Matching powers in a factorization for a linear rotor in an axial field

(a) A linear rotor has H = L² + V with V = (9/2) cos θ − (13/4) cos²θ + cos³θ − (1/4) cos⁴θ, in units of its rotational constant. E₀ is its lowest energy with L_z = 1. Choose the factorization so as to cancel as much of V as possible. Does it give E₀ exactly?
(b) As in (a), with V = −(11/2) cos²θ + 4 cos³θ − 4 cos⁴θ.

Bounds are rounded outwards (lower ones down, upper ones up). Gaps and percentages come from the rounded numbers as printed.

(a) Writing ψ = f(θ) sin θ e^(iϕ) turns H into −∇² + V on f, where ∇²f = f″ + 3f′ cot θ, with weight sin³θ, and V gains the constant 2. With c = cos θ ∈ [−1, 1] and the constant 2 included, V = −c⁴/4 + c³ − 13c²/4 + 9c/2 + 2.

For real W(θ), integrating ‖f′ + Wf‖² by parts gives H = A†A + U, with A = d/dθ + W and U = V + div W − W², where div W = W′ + 3W cot θ. As A†A ≥ 0, E₀ ≥ inf U, and a number lies under U if the difference can be written with no negative term. Take W = (ac + b) sin θ, and cancel the coefficients in U of
  c⁴: a² − 1/4 = 0, take a = 1/2
  c³: 2ab + 1 = b + 1 = 0, so b = −1

With W = (c/2 − 1) sin θ,
  div W = 5c²/2 − 4c − 1/2 and W² = −c⁴/4 + c³ − 3c²/4 − c + 1
  U = 3c/2 + 1/2
  U + 1 = 3c/2 + 3/2 = (3/2)(c + 1) ≥ 0
so E₀ ≥ −1, though not with equality, as U isn't constant.

It pays to cancel less. For W = (19c/50 − 67/50) sin θ,
  div W = 19c²/10 − 134c/25 − 19/50 and W² = −361c⁴/2500 + 1273c³/1250 − 1032c²/625 − 1273c/1250 + 4489/2500
  U = −66c⁴/625 − 23c³/1250 + 753c²/2500 + 99c/625 − 439/2500
  U + 1/5 = (c + 1/3)²[(c + 1)(197/1250 − 66c/625) + 673/11250] + (1369/22500)(c + 7/111)² ≥ 0
so E₀ ≥ −1/5 = −0.2.

Upper bound. The mean energy of any trial state is at least E₀. Take f = 1 − c, so that f′ = sin θ. Averaging over the normalized measure, ⟨cⁿ⁺²⟩/⟨cⁿ⟩ = (n + 1)/(n + 5) and odd moments vanish, so ⟨c²⟩ = 1/5, ⟨c⁴⟩ = 3/35 and ⟨c⁶⟩ = 1/21. Then
  norm = ⟨c² − 2c + 1⟩ = 1/5 + 1 = 6/5
  kinetic = ⟨−c² + 1⟩ = −1/5 + 1 = 4/5
  potential = ⟨−c⁶/4 + 3c⁵/2 − 11c⁴/2 + 12c³ − 41c²/4 + c/2 + 2⟩ = −1/84 − 33/70 − 41/20 + 2 = −8/15
and E₀ ≤ (4/5 − 8/15)/(6/5) = 2/9 < 0.223.

A more flexible state does better. Take f = 1 − 3c/2 + c², so that f′ = (3/2 − 2c) sin θ. With ⟨c⁸⟩ = 1/33 as well,
  norm = ⟨c⁴ − 3c³ + 17c²/4 − 3c + 1⟩ = 3/35 + 17/20 + 1 = 271/140
  kinetic = ⟨−4c⁴ + 6c³ + 7c²/4 − 6c + 9/4⟩ = −12/35 + 7/20 + 9/4 = 79/35
  potential = ⟨−c⁸/4 + 7c⁷/4 − 117c⁶/16 + 77c⁵/4 − 457c⁴/16 + 191c³/8 − 33c²/4 − 3c/2 + 2⟩ = −1/132 − 39/112 − 1371/560 − 33/20 + 2 = −4535/1848
and E₀ ≤ (79/35 − 4535/1848)/(271/140) = −1819/17886 < −0.101.

So −0.200 ≤ E₀ ≤ −0.101, a gap of 1.1% of the height above the bottom of the well (8.84). Numerically (uncertified) E₀ ≈ −0.1619. On the same scale the lower bounds −1.000 and −0.200 miss it by 9.5% and 0.43%, and the upper bounds 0.223 and −0.101 by 4.4% and 0.69%.

(b) With c = cos θ ∈ [−1, 1] and the constant 2 included, V = −4c⁴ + 4c³ − 11c²/2 + 2.

Take W = (ac + b) sin θ, and cancel the coefficients in U of
  c⁴: a² − 4 = 0, take a = 2
  c³: 2ab + 4 = 4b + 4 = 0, so b = −1

With W = (2c − 1) sin θ,
  div W = 10c² − 4c − 2 and W² = −4c⁴ + 4c³ + 3c² − 4c + 1
  U = 3c²/2 − 1
  U + 1 = 3c²/2 ≥ 0
so E₀ ≥ −1, though not with equality, as U isn't constant.

It pays to cancel less. For W = (9c/4 − 1/2) sin θ,
  div W = 45c²/4 − 2c − 9/4 and W² = −81c⁴/16 + 9c³/4 + 77c²/16 − 9c/4 + 1/4
  U = 17c⁴/16 + 7c³/4 + 15c²/16 + c/4 − 1/2
  U + 23/40 = 17c⁴/16 + 7c³/4 + 15c²/16 + c/4 + 3/40 = (5/24)(c + 3/5)² + (17/16)c²(c + 14/17)² + 7c²/816 ≥ 0
so E₀ ≥ −23/40 > −0.58.

Upper bound. Take f = 1 − c, so that f′ = sin θ. Averaging over the normalized measure, ⟨cⁿ⁺²⟩/⟨cⁿ⟩ = (n + 1)/(n + 5) and odd moments vanish, so ⟨c²⟩ = 1/5, ⟨c⁴⟩ = 3/35 and ⟨c⁶⟩ = 1/21. Then
  norm = ⟨c² − 2c + 1⟩ = 1/5 + 1 = 6/5
  kinetic = ⟨−c² + 1⟩ = −1/5 + 1 = 4/5
  potential = ⟨−4c⁶ + 12c⁵ − 35c⁴/2 + 15c³ − 7c²/2 − 4c + 2⟩ = −4/21 − 3/2 − 7/10 + 2 = −41/105
and E₀ ≤ (4/5 − 41/105)/(6/5) = 43/126 < 0.35.

A more flexible state does better. Take f = 1 − c + 2c², so that f′ = (1 − 4c) sin θ. With ⟨c⁸⟩ = 1/33 as well,
  norm = ⟨4c⁴ − 4c³ + 5c² − 2c + 1⟩ = 12/35 + 1 + 1 = 82/35
  kinetic = ⟨−16c⁴ + 8c³ + 15c² − 8c + 1⟩ = −48/35 + 3 + 1 = 92/35
  potential = ⟨−16c⁸ + 32c⁷ − 58c⁶ + 50c⁵ − 63c⁴/2 + 7c³ + 9c²/2 − 4c + 2⟩ = −16/33 − 58/21 − 27/10 + 9/10 + 2 = −1173/385
and E₀ ≤ (92/35 − 1173/385)/(82/35) = −161/902 < −0.17.

So −0.58 ≤ E₀ ≤ −0.17, a gap of 3.1% of the height above the bottom of the well (13.1). Numerically (uncertified) E₀ ≈ −0.396. On the same scale the lower bounds −1.00 and −0.58 miss it by 4.6% and 1.4%, and the upper bounds 0.35 and −0.17 by 5.7% and 1.7%.